Cutting a 16-site piece of the square lattice into fragments: lower bounds in the extended Hubbard model

The sites, with one orbital each, lie on a square grid:

             1   2       3   4
     5   6   7   8   9  10  11
12  13  14              15  16

The 19 nearest-neighbour bonds are 1–2, 3–4, 5–6–…–11, 12–13–14, 15–16, 1–7, 2–8, 3–10, 4–11, 5–13, 6–14, 10–15 and 11–16. The Hamiltonian is H = −t Σ hᵢⱼ + U Σ nᵢ↑nᵢ↓ + V Σ (nᵢ − 1)(nⱼ − 1), where hᵢⱼ = Σσ (c†ᵢσ cⱼσ + h.c.) hops along a bond. Here t = 1, U = 8 and V = 1.5 on the bonds, so energies are in units of t.

We bound E₀, the lowest energy of this finite lattice model with eight electrons, using interacting pieces of at most six sites.

Bounds are rounded outwards (lower ones down, upper ones up, after a tiny safety margin that can shift even round values). Gaps and percentages come from the printed numbers.

From above, the best determinant found, with Sᶻ = 1, gives −7.472 and a matrix-product state of bond dimension 200 gives E₀ ≤ −9.128, with a hopping energy of −13.3. For a lower bound, put xᵢ = nᵢ − 1 and qᵢ = xᵢ²/2. Since Σxᵢ = −8, the on-site terms equal 8Σqᵢ − 32, and any multiple μ(Σxᵢ + 8) can be subtracted. If H is cut into pieces, E₀ is at least the sum of their lowest eigenvalues, each taken over all electron numbers N and spins S (Anderson's bound).

Start with the bonds. Each term is shared equally among those of the 19 pieces that contain it. Here μ = −5.4, which leaves a constant of 11.2. Like pieces share a row.

piece | how many | N, S | energy ≥
−h₁₂ + 4(q₁ + q₂) + 2.7(x₁ + x₂) + 1.5x₁x₂ | 3 | 1, 1/2 | −1.701
−h₁₇ + 4q₁ + (8/3)q₇ + 2.7x₁ + 1.8x₇ + 1.5x₁x₇ | 9 | 1, 1/2 | −1.591
−h₃,₁₀ + 4q₃ + 2q₁₀ + 2.7x₃ + 1.35x₁₀ + 1.5x₃x₁₀ | 3 | 2, 0 | −1.596
−h₆₇ + (8/3)(q₆ + q₇) + 1.8(x₆ + x₇) + 1.5x₆x₇ | 2 | 2, 0 | −1.501
−h₁₀,₁₁ + 2q₁₀ + (8/3)q₁₁ + 1.35x₁₀ + 1.8x₁₁ + 1.5x₁₀x₁₁ | 1 | 2, 0 | −1.660
−h₁₂,₁₃ + 8q₁₂ + (8/3)q₁₃ + 5.4x₁₂ + 1.8x₁₃ + 1.5x₁₂x₁₃ | 1 | 1, 1/2 | −2.037

So E₀ ≥ 11.2 − 3×1.701 − 9×1.591 − 3×1.596 − 2×1.501 − 1.660 − 2.037 = −19.709. The pieces' ground states disagree: ⟨q₁₃⟩ is 0.144 in {12, 13} but 0.221 in {13, 14} (the symmetry-averaged trial state has 0.140). Moving a little of a term to the piece where it contributes the higher energy raises the sum.

The next table tunes the shares, then adds a free-electron piece that spans the whole graph (its minimum is −Σ|one-electron levels|), and then lets overlapping pieces trade terms Sᵢ·Sⱼ, xᵢxⱼ and longer hops that cancel in the sum. Each entry has its own tuned μ. A piece that lies inside a larger one is dropped. A linking piece is a bond that those rings miss, with its neighbours if that makes at most six.

pieces | how many | sites in each | equal | tuned | free piece | trades | gap/hopping energy | seconds
bonds | 19 | 2 | −19.47 | −19.08 | −15.85 | −15.85 | 51% | 1.1
stars (a site and its neighbours) | 15 | 3–5 | −19.12 | −12.06 | −11.77 | −11.15 | 15% | 3.4
connected triples | 30 | 3 | −17.74 | −13.83 | −13.02 | −12.51 | 25% | 4.9
squares with linking pieces | 8 | 4–6 | −14.67 | −11.22 | −11.16 | −10.86 | 13% | 7.7
connected sets of four | 41 | 4 | −16.52 | −11.91 | −11.70 | −10.99 | 14% | 25
fused squares (joined in pairs where they share a bond) with linking pieces | 7 | 4–6 | −14.08 | −10.52 | −10.52 | −10.35 | 9.2% | 11

For the fused squares with linking pieces, the three steps remove 72%, 0% and 3% of the equal shares' gap.

Here is a whole certificate on the fused squares with linking pieces, with the shares from the column “tuned” rounded. Here μ = −5.75, which leaves a constant of 14. A piece's slack is its mean in the trial state less its bound.

piece | copies | N, S | energy ≥ | slack
−h₁₂ − 0.5(h₁₇ + h₂₈) − 0.35h₇₈ + 6.05q₁ + 6.2q₂ + 1.2q₇ + 1.4q₈ + 4.35x₁ + 4.4x₂ + 0.45x₇ + 0.5x₈ + 1.5x₁x₂ + 0.6x₁x₇ + 0.65x₂x₈ − 0.45x₇x₈ | 1 | 2, 0 | −2.786 | 0.145
−0.5h₁₇ − 0.7(h₅₆ + h₆,₁₄) − h₆₇ − 0.4h₇₈ + 1.95q₁ + 2.45(q₅ + q₁₄) + 6.4q₆ + 6.3q₇ + 0.8q₈ + 1.4x₁ + 1.85(x₅ + x₁₄) + 4.65(x₆ + x₇) + 0.8x₈ + 0.9(x₁x₇ + x₅x₆ + x₆x₁₄) + 1.5x₆x₇ + 0.95x₇x₈ | 1 | 4, 0 | −4.187 | 0.347
−0.5(h₂₈ + h₈₉) − 0.25h₇₈ − 0.35h₉,₁₀ + 1.8q₂ + 0.5q₇ + 5.3q₈ + 3.4q₉ + 0.25q₁₀ + 1.35x₂ + 0.65x₇ + 4.15x₈ + 2.55x₉ + 0.1x₁₀ + 0.85x₂x₈ + x₇x₈ + 1.5x₈x₉ − 0.1x₉x₁₀ | 1 | 3, 1/2 | −2.342 | 0.221
−(h₃₄ + h₄,₁₁ + h₁₁,₁₆ + h₁₅,₁₆) − 0.75(h₃,₁₀ + h₁₀,₁₅) − 0.55h₁₀,₁₁ + 7.15(q₃ + q₁₅) + 8(q₄ + q₁₆) + 2q₁₀ + 6.6q₁₁ + 5(x₃ + x₁₅) + 5.75(x₄ + x₁₆) + 1.05x₁₀ + 4.7x₁₁ + 1.5(x₃x₄ + x₄x₁₁ + x₁₁x₁₆ + x₁₅x₁₆) + 0.55(x₃x₁₀ + x₁₀x₁₅) + 0.6x₁₀x₁₁ | 1 | 3, 1/2 | −7.161 | 0.145
−0.25(h₃,₁₀ + h₁₀,₁₅) − 0.5h₈₉ − 0.65h₉,₁₀ − 0.45h₁₀,₁₁ + 0.85(q₃ + q₁₅) + 0.5q₈ + 4.6q₉ + 5.75q₁₀ + 1.4q₁₁ + 0.75(x₃ + x₁₅) + 0.3x₈ + 3.2x₉ + 4.6x₁₀ + 1.05x₁₁ + 0.95(x₃x₁₀ + x₁₀x₁₅) + 1.6x₉x₁₀ + 0.9x₁₀x₁₁ | 1 | 5, 1/2 | −2.696 | 0.364
−0.3(h₅₆ + h₆,₁₄) − 0.5(h₅,₁₃ + h₁₃,₁₄) + 3.1(q₅ + q₁₄) + 1.6q₆ + 1.65q₁₃ + 1.8(x₅ + x₁₄) + 1.1x₆ + 0.15x₁₃ + 0.6(x₅x₆ + x₆x₁₄) − 0.1(x₅x₁₃ + x₁₃x₁₄) | 1 | 3, 1/2 | −1.364 | 0.147
−0.5(h₅,₁₃ + h₁₃,₁₄) − h₁₂,₁₃ + 2.45(q₅ + q₁₄) + 8q₁₂ + 6.35q₁₃ + 2.1(x₅ + x₁₄) + 5.75x₁₂ + 5.6x₁₃ + 1.6(x₅x₁₃ + x₁₃x₁₄) + 1.5x₁₂x₁₃ | 1 | 1, 1/2 | −4.061 | 0.099

So E₀ ≥ 14 − 2.786 − 4.187 − 2.342 − 7.161 − 2.696 − 1.364 − 4.061 = −10.597. The slacks add up to 1.468, which is this certificate's gap up to rounding, and 25% of that lies in the piece on {3, 8, 9, 10, 11, 15}. The best entry in the table of all the cuts gives −10.35 ≤ E₀ ≤ −9.128.